Local energies for two bosons and an impurity on a star with four arms

The bonds ⟨ij⟩ are 1–2, 1–3, 1–4, 1–5. Two bosons hop with amplitude −t and an impurity with −t′. Two bosons on one site have energy U, and each boson on the impurity's site adds V. Enclose the lowest eigenvalue E₀ for
  (a) t = 1; t′ = 2; U = −8; V = 3
  (b) t = 1; t′ = 1; U = 8; V = 6

Bounds are rounded outwards (lower ones down, upper ones up). Percentages come from the rounded numbers as printed.

(a) Let ψ depend on the particles' sites, in the order named. No off-diagonal element is positive, so by Perron–Frobenius some ground state is nonnegative and has every symmetry. Up to the site permutations (2 3 4 5) and (2 3), and exchanging the bosons, the amplitudes (with their weights) are ψ₁ on [1,1,1] (1), ψ₂ on [1,1,2] (4), ψ₃ on [1,2,1] (8), ψ₄ on [1,2,2] (8), ψ₅ on [1,2,3] (24), ψ₆ on [2,2,1] (4), ψ₇ on [2,2,2] (4), ψ₈ on [2,2,3] (12), ψ₉ on [2,3,1] (12), ψ₁₀ on [2,3,2] (24), ψ₁₁ on [2,3,4] (24). The weight w counts the configurations that share an amplitude. H is symmetric for the squared norm Σ wψ², and ⟨H⟩ = Σ wψ(Hψ)/Σ wψ². On the amplitudes, H acts as
  (Hψ)₁ = −2ψ₁ − 8ψ₂ − 8ψ₃
  (Hψ)₂ = −2ψ₁ − 8ψ₂ − 2ψ₄ − 6ψ₅
  (Hψ)₃ = −ψ₁ + 3ψ₃ − 2ψ₄ − 6ψ₅ − ψ₆ − 3ψ₉
  (Hψ)₄ = −ψ₂ − 2ψ₃ + 3ψ₄ − ψ₇ − 3ψ₁₀
  (Hψ)₅ = −ψ₂ − 2ψ₃ − ψ₈ − ψ₁₀ − 2ψ₁₁
  (Hψ)₆ = −2ψ₃ − 8ψ₆ − 2ψ₇ − 6ψ₈
  (Hψ)₇ = −2ψ₄ − 2ψ₆ − 2ψ₇
  (Hψ)₈ = −2ψ₅ − 2ψ₆ − 8ψ₈
  (Hψ)₉ = −2ψ₃ − 4ψ₁₀ − 4ψ₁₁
  (Hψ)₁₀ = −ψ₄ − ψ₅ − 2ψ₉ + 3ψ₁₀
  (Hψ)₁₁ = −2ψ₅ − 2ψ₉
The row sums are −18, −18, −10, −4, −7, −18, −6, −12, −10, −1, −4, so E₀ ≥ −18 (Gershgorin).

For any positive ψ, the lowest level is a weighted average of the entry-by-entry ratios Hψ/ψ, as the overlap of ψ with that nonnegative ground state shows. So the least ratio is a lower bound (Barta), while ⟨H⟩ is an upper bound. ψ = (5, 4, 2, 1, 1, 4, 1, 2, 1, 1, 1) gives Hψ = (−58, −50, −14, −9, −13, −50, −12, −26, −12, −1, −4), with ratios −11.6, −12.5, −7, −9, −13, −12.5, −12, −13, −12, −1, −4. The least gives E₀ ≥ −13, and ⟨H⟩ = (−290 − 800 − 224 − 72 − 312 − 800 − 48 − 624 − 144 − 24 − 96)/(25 + 64 + 32 + 8 + 24 + 64 + 4 + 48 + 12 + 24 + 24) = −3434/329 ≤ −10.4376.

ψ = (12, 11, 4, 2, 3, 20, 5, 11, 2, 1, 1) gives Hψ = (−144, −134, −48, −21, −33, −244, −54, −134, −16, −6, −10), with ratios of about −12, −12.18, −12, −10.5, −11, −12.2, −10.8, −12.18, −8, −6, −10. The least gives E₀ ≥ −61/5 = −12.2, and ⟨H⟩ = (−1728 − 5896 − 1536 − 336 − 2376 − 19520 − 1080 − 17688 − 384 − 144 − 240)/(144 + 484 + 128 + 32 + 216 + 1600 + 100 + 1452 + 48 + 24 + 24) ≤ −11.9774.

Hence −12.2 ≤ E₀ ≤ −11.9774, a gap of 5.6% of the trial energy's depth below the best unsymmetrized configuration (at −8). Numerically (uncertified) E₀ ≈ −12.0503, so the lower bound has 67% of the slack.

(b) Now
  (Hψ)₁ = 20ψ₁ − 4ψ₂ − 8ψ₃
  (Hψ)₂ = −ψ₁ + 8ψ₂ − 2ψ₄ − 6ψ₅
  (Hψ)₃ = −ψ₁ + 6ψ₃ − ψ₄ − 3ψ₅ − ψ₆ − 3ψ₉
  (Hψ)₄ = −ψ₂ − ψ₃ + 6ψ₄ − ψ₇ − 3ψ₁₀
  (Hψ)₅ = −ψ₂ − ψ₃ − ψ₈ − ψ₁₀ − 2ψ₁₁
  (Hψ)₆ = −2ψ₃ + 8ψ₆ − ψ₇ − 3ψ₈
  (Hψ)₇ = −2ψ₄ − ψ₆ + 20ψ₇
  (Hψ)₈ = −2ψ₅ − ψ₆ + 8ψ₈
  (Hψ)₉ = −2ψ₃ − 2ψ₁₀ − 2ψ₁₁
  (Hψ)₁₀ = −ψ₄ − ψ₅ − ψ₉ + 6ψ₁₀
  (Hψ)₁₁ = −2ψ₅ − ψ₉
The row sums are 8, −1, −3, 0, −6, 2, 17, 5, −6, 3, −3, so E₀ ≥ −6.

ψ = (2, 3, 3, 1, 4, 1, 1, 1, 4, 1, 3) gives Hψ = (4, −4, −10, −4, −14, −2, 17, −1, −14, −3, −12), with ratios of about 2, −1.33, −3.33, −4, −3.5, −2, 17, −1, −3.5, −3, −4. The least gives E₀ ≥ −4, and ⟨H⟩ = (8 − 48 − 240 − 32 − 1344 − 8 + 68 − 12 − 672 − 72 − 864)/(4 + 36 + 72 + 8 + 384 + 4 + 4 + 12 + 192 + 24 + 216) = −804/239 ≤ −3.3640.

ψ = (6, 9, 12, 4, 15, 3, 1, 3, 17, 4, 13) gives Hψ = (−12, −32, −37, −10, −54, −10, 9, −9, −58, −12, −47), with ratios of about −2, −3.56, −3.08, −2.5, −3.6, −3.33, 9, −3, −3.41, −3, −3.62. The least gives E₀ ≥ −47/13 ≥ −3.6154, and ⟨H⟩ = (−72 − 1152 − 3552 − 320 − 19440 − 120 + 36 − 324 − 11832 − 1152 − 14664)/(36 + 324 + 1152 + 128 + 5400 + 36 + 4 + 108 + 3468 + 384 + 4056) = −6574/1887 ≤ −3.4838.

Hence −3.6154 ≤ E₀ ≤ −3.4838, a gap of 3.8% of the trial energy's depth below the best unsymmetrized configuration (at 0). Numerically E₀ ≈ −3.4938, so the lower bound has 92% of the slack.